Choosing N-representability conditions beyond P, Q and G: the valence electrons of CaBe at 5.70 Å

CaBe, with its nuclei 5.70 Å apart along z. We keep 4 electrons in 8 delocalized RHF/def2-SVP orbitals, named by their main parts, and freeze the other 20. Filled in the mean field: 1 = s(Be), 2 = s(Ca). Empty: 3 = pz(Be) − pz(Ca), 4 = px(Ca) + px(Be), 5 = py(Ca) + py(Be), 6 = px(Ca) − px(Be), 7 = py(Ca) − py(Be), 8 = pz(Be) + pz(Ca).

H = Σ h_pq E_pq + ½ Σ (pq|rs)(E_pq E_rs − δ_qr E_ps), where E_pq = a_p†a_q + b_p†b_q, and a and b annihilate up and down electrons. Our bounds are for this finite model, defined by these rounded integrals, with h_pq = h_qp, (pq|rs) = (qp|rs) = (rs|pq) and all others zero. Repulsion integrals under 6 were replaced by their mean field. All energies are in millihartree.
h11 = −830, h22 = −596, h33 = −583, h44 = −533, h55 = −533, h66 = −645, h77 = −645, h88 = −621, h12 = 7, h13 = 11, h18 = 25, h23 = 47, h28 = −6, h38 = −99, h46 = 91, h57 = 91
(11|11) = 336, (11|22) = 94, (11|33) = 182, (11|44) = 146, (11|55) = 146, (11|66) = 282, (11|77) = 282, (11|88) = 259, (22|22) = 213, (22|33) = 169, (22|44) = 188, (22|55) = 188, (22|66) = 122, (22|77) = 122, (22|88) = 140, (33|33) = 187, (33|44) = 167, (33|55) = 167, (33|66) = 175, (33|77) = 175, (33|88) = 193, (44|44) = 193, (44|55) = 173, (44|66) = 165, (44|77) = 153, (44|88) = 162, (55|55) = 193, (55|66) = 153, (55|77) = 165, (55|88) = 162, (66|66) = 264, (66|77) = 239, (66|88) = 226, (77|77) = 263, (77|88) = 226, (88|88) = 240
(13|13) = 27, (14|14) = 17, (15|15) = 17, (16|16) = 56, (17|17) = 55, (18|18) = 47, (23|23) = 32, (24|24) = 38, (25|25) = 38, (26|26) = 12, (27|27) = 12, (28|28) = 18, (34|34) = 9, (35|35) = 9, (36|36) = 7, (37|37) = 7, (38|38) = 88, (45|45) = 10, (46|46) = 76, (47|47) = 6, (48|48) = 7, (56|56) = 6, (57|57) = 76, (58|58) = 7, (67|67) = 12, (68|68) = 12, (78|78) = 12
(11|12) = −14, (11|13) = 10, (11|18) = −10, (11|23) = −23, (11|38) = 111, (11|46) = −103, (11|57) = −103, (22|12) = 7, (22|13) = −10, (22|18) = −7, (22|28) = 6, (22|38) = −57, (22|46) = 53, (22|57) = 53, (33|18) = −6, (44|18) = −8, (44|28) = 7, (44|38) = −19, (44|46) = 24, (44|57) = 18, (55|18) = −8, (55|28) = 7, (55|38) = −19, (55|46) = 18, (55|57) = 24, (66|12) = −9, (66|13) = 6, (66|18) = −9, (66|23) = −16, (66|38) = 70, (66|46) = −74, (66|57) = −65, (77|12) = −9, (77|13) = 6, (77|18) = −9, (77|23) = −16, (77|38) = 70, (77|46) = −64, (77|57) = −74, (88|12) = −6, (88|18) = −13, (88|23) = −15, (88|38) = 59, (88|46) = −48, (88|57) = −48
(12|38) = −10, (12|46) = 9, (12|57) = 9, (13|18) = 34, (13|28) = −6, (13|38) = 11, (13|46) = −8, (13|57) = −8, (14|16) = −30, (15|17) = −30, (23|28) = −23, (23|38) = −14, (23|46) = 11, (23|57) = 11, (24|26) = 21, (25|27) = 21, (34|68) = −7, (35|78) = −7, (36|48) = −6, (37|58) = −6, (38|46) = −69, (38|57) = −69, (45|67) = 6, (46|57) = 64, (47|56) = 6

How cheaply can we bound the energy E of the lowest singlet to within 0.07? The variational 2-RDM (two-electron reduced density matrix) lower bound, or bootstrap, is a semidefinite program. Its unknowns are the one- and two-body moments (expectation values), and it minimizes ⟨H⟩ under conditions that the true state meets. The moments that it finds, the minimizer, need not be those of any state. They can be taken real, and averaged over spin rotations and the changes of orbitals' signs that leave H unchanged. We start with the sum rules ⟨N⟩ = 4, ⟨E_pq N⟩ = 4⟨E_pq⟩ and ⟨S²⟩ = 0, and with ⟨O†O⟩ ≥ 0 for every O that removes two electrons (the P condition), adds two (Q) or moves one (G). At each step we try further conditions, going on to larger ones, up to a limit, if none gains much. We shortlist them by their results, and from that list keep the cheapest that meets the target, or else the cheapest that gains at least nine tenths as much as the best.

For orbital 1, say, α1 = a1†a1, β1 = b1†b1, α1′ = 1 − α1, n1 = E11, m1 = 2 − n1, S1 is its spin, and z1, s1 and d1 project on zero, single and double occupation. A configuration lists the number of electrons in each orbital. The upper bound comes from a trial state, here the lowest singlet eigenvector, at −1995.631. Its main configurations, with their weights rounded down, are 22000000 82.0%, 02000200 1.9%, 02000020 1.8%, 02100001 1.6%, 20020000 1.4%, 20002000 1.4%. Numbers are computed in floating point unless they are called proved. Proved bounds are rounded outwards. Unproved energies and gains can be off by 1 in their last digit, as we round them so that they add up. Working uses the printed numbers, an expectation value given without working uses the unrounded moments, and a 0 may be a small number rounded.

Step 1. P, Q and G give −1997.183, which leaves a gap of 1.552. We show a few of the moments, rounded, in units of 10⁻⁴. We mostly pick ones that differ a lot from the trial state's, or that a test below depends on.
moment | meaning | trial state | minimizer
d6 | orbital 6 doubly occupied | 224 | 277
d7 | orbital 7 doubly occupied | 218 | 266
m1m2 | holes in s(Be) times holes in s(Ca) | 362 | 2875
m2n6 | holes in s(Ca) times electrons in orbital 6 | 308 | 1258
S6·S7 | spin correlation of orbital 6 and orbital 7 | 0 | 54
E64E75 | electrons from orbital 4 to orbital 6 and from orbital 5 to orbital 7 | −13 | −228
E83E75 | electrons from orbital 3 to orbital 8 and from orbital 5 to orbital 7 | 15 | 78
Against the trial state, the minimizer changes the terms of H that move no electrons by −9.34. Among the others, it saves most on moving two electrons from orbitals 4 and 5 to orbitals 6 and 7 (−2.49), then two electrons from orbitals 3 and 5 to orbitals 7 and 8 (−0.81), then a pair from orbital 4 to orbital 6 (−0.76).
With K = n3 + n4 + n5 + n6 + n7 + n8 electrons excited, ⟨K(K − 1)⟩/⟨K⟩ would be 1 for double excitations alone. It is 1.18 in the trial state and 2.45 in the minimizer, whose excitations come in larger bunches.

Erdahl's T2 condition is ⟨O†O + OO†⟩ ≥ 0 for any sum O of products of a creator followed by two annihilators. The three-body terms cancel. The negative eigenvalues of the whole T2 matrix, over spin orbitals, add up to −35736 in those units, with most weight on products of the orbitals 1†26 (3%), 1†27 (3%), 2†11 (2%) and 6†14 (2%).

To find the numbered tests, we scan thousands of simple inequalities at the minimizer, and pick a few that it breaks, favouring short ones with a large estimated gain. For contrast, we sometimes add one that it meets.

(1) The spin of orbital 7 can couple to orbital 6 only while that holds one electron, and S6·S7 is −¾ in a singlet and ¼ in a triplet. So S6·S7 ≤ ¼ s6.
⟨¼ s6 − S6·S7⟩ = ¼(126) − 54 = −22.5, which is impossible. The trial state gives 52. Mixing in 22.5/74.5 ≈ 30% of the trial state would repair it, so alone it can close at most that much of the gap.

(2) W = S5·S7 − S6·S7 vanishes unless orbital 7 has an unpaired electron. If only orbital 5 has one too, W ≥ −¾, and if only 6 has, W ≥ −¼. If both have, W is 0 in the quartet and ±½√3 in the doublets. So, rounding down, W ≥ −⅞ s7.
⟨⅞ s7 + S5·S7 − S6·S7⟩ = ⅞(135) + (−101) − 54 ≈ −37, which is impossible. The trial state gives 25.7. So alone it can close at most 37/62.7 ≈ 59% of the gap.

Three sets in braces give the orbitals for each of O's three factors. Doublet or quartet limits O to that spin. We can ask that a few orbitals have a positive reduced density matrix, with only the electron numbers and spins that the other orbitals can complete. Its higher moments are new unknowns, shared with any other condition on those orbitals.
A condition's cost is its number of Lagrange multipliers: one for an equation or inequality, and r(r + 1)/2 for each spin block with r rows, which makes 6304 for P, Q and G. Its least eigenvalue is that of its matrix at the current minimizer, in the moments' units, with a row for each distinct product of operators. Its gain is the rise in the bound when we add it and solve again. A density matrix has a row for each allowed state. Higher moments are chosen to make the least eigenvalue as large as possible, even where kept conditions share them.
To search for good orbitals for a type of condition, we estimate the gains of many choices, solve with up to three of the most promising, and list the best. Other candidates may just take the orbitals of a numbered test. In all we solve with 12 conditions, and list 8.
condition | cost | least eigenvalue | gain
(2) alone | 1 | – | 0.032
(1) alone | 1 | – | 0.021
(1) for every choice of orbitals | 56 | – | 0.025
density matrix of {5,6,7} | 91 | −6.3 | 0.176
doublet T2 on {4,6}†{4,6}{5,7} | 136 | −109 | 0.198
T2 on {5,7}†{4,6}{5,7} | 172 | −112 | 0.208
density matrices of {4,5,6}, {4,6,7} and {5,6,7} | 273 | −6.3 | 0.217
quartet T2 on {4,5,6,7}†{1,6,7}{4,6,7} | 300 | −43 | 0.179
We keep doublet T2 on {4,6}†{4,6}{5,7}, and the gap falls to 1.354.

Step 2. The unit is now 10⁻⁵.
moment | meaning | trial state | minimizer
d6 | orbital 6 doubly occupied | 2241 | 2553
m1m2 | holes in s(Be) times holes in s(Ca) | 3618 | 24636
m2n6 | holes in s(Ca) times electrons in orbital 6 | 3079 | 11041
E12E32 | electrons from s(Ca) to s(Be) and from s(Ca) to orbital 3 | 121 | 1790
E64E75 | electrons from orbital 4 to orbital 6 and from orbital 5 to orbital 7 | −133 | −1341
⟨K(K − 1)⟩/⟨K⟩ is 2.24, against 1.18 in the trial state.

The negative eigenvalues of T2 add up to −194563, led by 2†11 (3%), 7†15 (2%), 1†12 (2%) and 6†15 (2%).

(3) This tests the amplitude for moving two electrons from s(Ca) to s(Be) and orbital 3 with the T2 operators u = b1†a1a2, v = b3†a1a3 and w = b2†a1a3, writing (u,v) for ⟨u†v + vu†⟩.
(u,u) = ⟨α1β1′α2 + α1′β1α2′⟩ = ⟨½ m1 − z1 + ⅔ S1·S2⟩ = ½(21727) − 10730 + ⅔(−165) = 23.5
(v,v) = ⟨α1α3β3′ + α1′α3′β3⟩ = ⟨½ n3 − d3 + ⅔ S1·S3⟩ = ½(7453) − 2317 + ⅔(−71) ≈ 1362
(w,w) = ⟨α1β2′α3 + α1′β2α3′⟩ = ⟨½ m1 − ¼ m1m2 − ¼ m1n3 + ¼ m2n3 + ⅓ S1·S2 + ⅓ S1·S3 + ⅓ S2·S3⟩ = ½(21727) − ¼(24636) − ¼(11857) + ¼(9996) + ⅓(−165) + ⅓(−71) + ⅓(22) ≈ 4168
(u,v) = ⟨−a2†b3†b1a3⟩ = ⟨−⅙ E21n3 − ⅓ E31E23⟩ = −⅙(1328) − ⅓(650) = −438
(u,w) = ⟨−a3†b1†b2a2⟩ = ⟨−½ E12E32⟩ = −½(1790) = −895
(v,w) = ⟨b3†b2α1′ − b3†b2α3⟩ = ⟨−½ E32n3 + ⅓ E32m1 − ⅙ E31E12⟩ = −½(61) + ⅓(−590) − ⅙(−63) ≈ −217
For O = 7u + 2v + w, (O,O) = 49(23.5) + 4(1362) + 4168 + 28(−438) + 14(−895) + 4(−217) = −14894.5, which is impossible. The trial state gives 10207.

(4) X = m2 − n6, or 2 less the electrons in s(Ca) and orbital 6, takes integer values, so X² ≥ X.
⟨X⟩ = ⟨m2 − n6⟩ = 17275 − 6678 = 10597
⟨X²⟩ = ⟨m2 + n6 + 2 z2 + 2 d6 − 2 m2n6⟩ = 17275 + 6678 + 2(8223) + 2(2553) − 2(11041) = 23423
⟨½X(X − 1)⟩ = ½(23423) − ½(10597) = 6413, so it holds. The trial state gives 13611.

(5) An odd number of electrons in s(Ca) leaves a net spin. With Y = m2 − 1 and T = S2 + 2 S4 + 2 S6, Y + 2Tz is odd, so its square is at least 1, and averaging over rotations gives 3Y² + 4T² ≥ 3.
⟨Y²⟩ = ⟨1 − m2 + 2 z2⟩ = 100000 − 17275 + 2(8223) = 99171
⟨T²⟩ = ⟨¾ s2 + 3 s4 + 3 s6 + 4 S2·S4 + 4 S2·S6 + 8 S4·S6⟩ = ¾(829) + 3(1609) + 3(1573) + 4(−48) + 4(−67) + 8(−1179) ≈ 276
⟨3Y² + 4T² − 3⟩ = 3(99171) + 4(276) − 300000 = −1383, which is impossible. The trial state gives 4.3.

We solve with 13 conditions, and list 10.
condition | cost | least eigenvalue | gain
(5) alone | 1 | – | 0.010
density matrix of {2,6} | 15 | 92 | 0.000
density matrix of {1,2,3} | 91 | −136 | 0.378
density matrix of {2,4,6} | 91 | −89 | 0.058
T2 on {1,2,8}†{1}{2,3} | 99 | −408 | 0.126
T2 on {1,2,3}†{1}{2,3} | 99 | −429 | 0.106
quartet T2 on {1,3,8}†{1,3,8}{2,3,8} | 171 | −412 | 0.401
density matrices of {4,5,6}, {4,6,7} and {5,6,7} | 273 | −15 | 0.023
doublet T2 on {2,3,8}†{1,2}{3,8} | 300 | −784 | 0.124
(3) for every choice of orbitals | 336 | – | 0.060
The last addition has cut the gain of the density matrices of {4,5,6}, {4,6,7} and {5,6,7} from 0.217 to 0.023. We keep the density matrix of {1,2,3}, and the gap falls to 0.976.

Step 3. The unit is now 10⁻⁴.
moment | meaning | trial state | minimizer
d5 | orbital 5 doubly occupied | 187 | 222
d7 | orbital 7 doubly occupied | 218 | 242
m1m2 | holes in s(Be) times holes in s(Ca) | 362 | 1985
m2n6 | holes in s(Ca) times electrons in orbital 6 | 308 | 991
E64E75 | electrons from orbital 4 to orbital 6 and from orbital 5 to orbital 7 | −13 | −132
⟨K(K − 1)⟩/⟨K⟩ is 1.98, against 1.18 in the trial state.

The negative eigenvalues of T2 add up to −11369, led by 6†15 (5%), 4†15 (3%), 7†15 (3%) and 1†11 (2%).

(6) An odd number of electrons in s(Ca) leaves a net spin. With Y = m2 − 1 and T = S2 + 2 S5 + 2 S7, Y + 2Tz is odd, so 3Y² + 4T² ≥ 3.
⟨Y²⟩ = ⟨1 − m2 + 2 z2⟩ = 10000 − 1699 + 2(797) = 9895
⟨T²⟩ = ⟨¾ s2 + 3 s5 + 3 s7 + 4 S2·S5 + 4 S2·S7 + 8 S5·S7⟩ = ¾(105) + 3(153) + 3(169) + 4(−4) + 4(−5) + 8(−120) ≈ 49
⟨3Y² + 4T² − 3⟩ = 3(9895) + 4(49) − 30000 = −119, which is impossible. The trial state gives 0.4.

We solve with 11 conditions, and list 7.
condition | cost | least eigenvalue | gain
(6) alone | 1 | – | 0.010
density matrix of {2,5,7} | 91 | −6.4 | 0.050
density matrix of {2,3,8} | 91 | −1.2 | 0.092
quartet T2 on {1,3,8}†{1,3,8}{2,3,8} | 171 | −25 | 0.218
density matrices of {2,3,8}, {2,4,6} and {2,5,7} | 273 | −6.4 | 0.205
doublet T2 on {5,7}†{5,7}{4,6,8} | 300 | −11 | 0.027
T2 on {3,8}†{3,8}{1,2,3,8} | 355 | −24 | 0.127
We keep quartet T2 on {1,3,8}†{1,3,8}{2,3,8}, and the gap falls to 0.758.

Step 4. The unit is now 10⁻⁵.
moment | meaning | trial state | minimizer
m1m2 | holes in s(Be) times holes in s(Ca) | 3618 | 20075
m2n6 | holes in s(Ca) times electrons in orbital 6 | 3079 | 10252
n5n7 | electrons in orbital 5 times electrons in orbital 7 | 2428 | 4948
E64E75 | electrons from orbital 4 to orbital 6 and from orbital 5 to orbital 7 | −133 | −1273
E65E76 | electrons from orbital 5 to orbital 6 and from orbital 6 to orbital 7 | −47 | −1118
Against the trial state, the minimizer changes the terms of H that move no electrons by −6.09. Among the others, it saves most on moving two electrons from orbitals 4 and 5 to orbitals 6 and 7 (−1.38), then two electrons from orbitals 5 and 6 to orbitals 4 and 7 (−0.86), then two electrons from orbitals 3 and 5 to orbitals 7 and 8 (−0.68).
⟨K(K − 1)⟩/⟨K⟩ is 2.01, against 1.18 in the trial state.

T1 is like T2, but for products of three annihilators. The negative eigenvalues of T1 add up to −8337, led by 115 (25%), 226 (18%), 117 (10%) and 224 (9%). Those of T2 add up to −105571, led by 6†15 (6%), 7†15 (3%), 4†15 (3%) and 1†11 (3%).

(7) The spin of orbital 5 can't pair fully with orbitals 7 and 8 at once. They have spin j ≤ 1, and its product with a spin ½ is at least −(j + 1)/2. So S5·(S7 + S8) ≥ −s5.
⟨s5 + S5·S7 + S5·S8⟩ = 1551 + (−1208) + (−177) = 166, so it holds. The trial state gives 515.

(8) This tests the amplitude for moving an electron from orbital 5 to orbital 7 with the T2 operators u = b5†a5b6, v = b7†a5b6 and w = b5†b6a7.
(u,u) = ⟨α5β5′β6 + α5′β5β6′⟩ = ⟨½ n5 − d5 − ⅔ S5·S6⟩ = 783
(v,v) = ⟨α5β6β7′ + α5′β6′β7⟩ = ⟨½ n7 + ¼ n5n6 − ¼ n5n7 − ¼ n6n7 − ⅓ S5·S6 + ⅓ S5·S7 − ⅓ S6·S7⟩ = 2095
(w,w) = ⟨β5′β6α7 + β5β6′α7′⟩ = ⟨½ n5 − ¼ n5n6 − ¼ n5n7 + ¼ n6n7 − ⅓ S5·S6 + ⅓ S5·S7 − ⅓ S6·S7⟩ = 859
(u,v) = ⟨b7†b5 − b7†b5α5 − b7†b5β6⟩ = ⟨½ E75 − ½ n5E75 − ⅙ E75n6 + ⅙ E65E76⟩ = −1266
(u,w) = ⟨a7†a5β5 − a7†a5β6⟩ = ⟨½ n5E75 − ⅓ E75n6 − ⅙ E65E76⟩ = −172
(v,w) = ⟨a7†b7†b5a5⟩ = ⟨½ E75²⟩ = 736
For O = 4u + 3v − 2w, (O,O) = 16(783) + 9(2095) + 4(859) + 24(−1266) − 16(−172) − 12(736) = −1645, which is impossible. The trial state gives 1130. So alone it can close at most 1645/2775 ≈ 59% of the gap.

T2′ extends T2 by letting each of its two squares add its own single annihilators, on any of the same orbitals, to O.
We solve with 33 conditions, and list 12. From a long list like this one we also drop some at random, but never the best of all.
condition | cost | least eigenvalue | gain
(8) alone | 1 | – | 0.009
density matrix of {5,7,8} | 91 | −11 | 0.018
density matrices of {1,5,7}, {2,4,6} and {5,6,7} | 273 | −91 | 0.140
T2 on {4,5,6,7}†{6}{4,5,7} | 378 | −135 | 0.024
density matrix of {1,2,5,7} | 507 | −162 | 0.092
T2′ on {4,5,6,7}†{6}{4,5,7} | 606 | −135 | 0.024
doublet T2 on {5,6,7}†{2,5,6}{2,5,7} | 903 | −405 | 0.040
T1 on {5}{1,2,3,4,6,7,8}{1,2,4,5,6,7,8} | 1771 | −1424 | 0.032
quartet T2 on {4,5,6,7,8}†{1,3,4,5,6,7,8}{2,3,4,5,6,7,8} | 9870 | −420 | 0.188
T2 on {2,3,5,6,7}†{2,5,7}{1,2,5,6,7,8} | 11010 | −978 | 0.088
all of T1 | 15792 | −1683 | 0.039
T2 on {1,3,4,5,6,7,8}†{1,2,3,4,5}{1,2,3,4,5,6,7,8} | 89705 | −1123 | 0.397
We keep T2 on {1,3,4,5,6,7,8}†{1,2,3,4,5}{1,2,3,4,5,6,7,8}, and the gap falls to 0.361.

We stop here, as the conditions have grown too costly.

These four additions cost 90103, and fall short of the target. Leaving out each addition in turn would lose 0.000, 0.032, 0.000 and 0.397. For comparison, P, Q and G would leave 1.352 with all of T1 at a cost of 15792, or 0.029 with all of T2′ at a cost of 164856.

For the conditions that we kept, the Lagrange multipliers write H as a constant plus terms with nonnegative expectation values (a sum-of-squares certificate, too long to print). Rounding them and the trial state, checking in exact arithmetic and rounding the result outwards proves −1995.993 ≤ E ≤ −1995.630.
Evaluating the certificate in the trial state shows where the remaining gap is, rounded so as to add up: 0.066 in P, 0.031 in Q, 0.125 in G, 0.001 in doublet T2 on {4,6}†{4,6}{5,7}, 0.014 in the density matrix of {1,2,3} and 0.124 in T2 on {1,3,4,5,6,7,8}†{1,2,3,4,5}{1,2,3,4,5,6,7,8}. The other condition has under 0.001.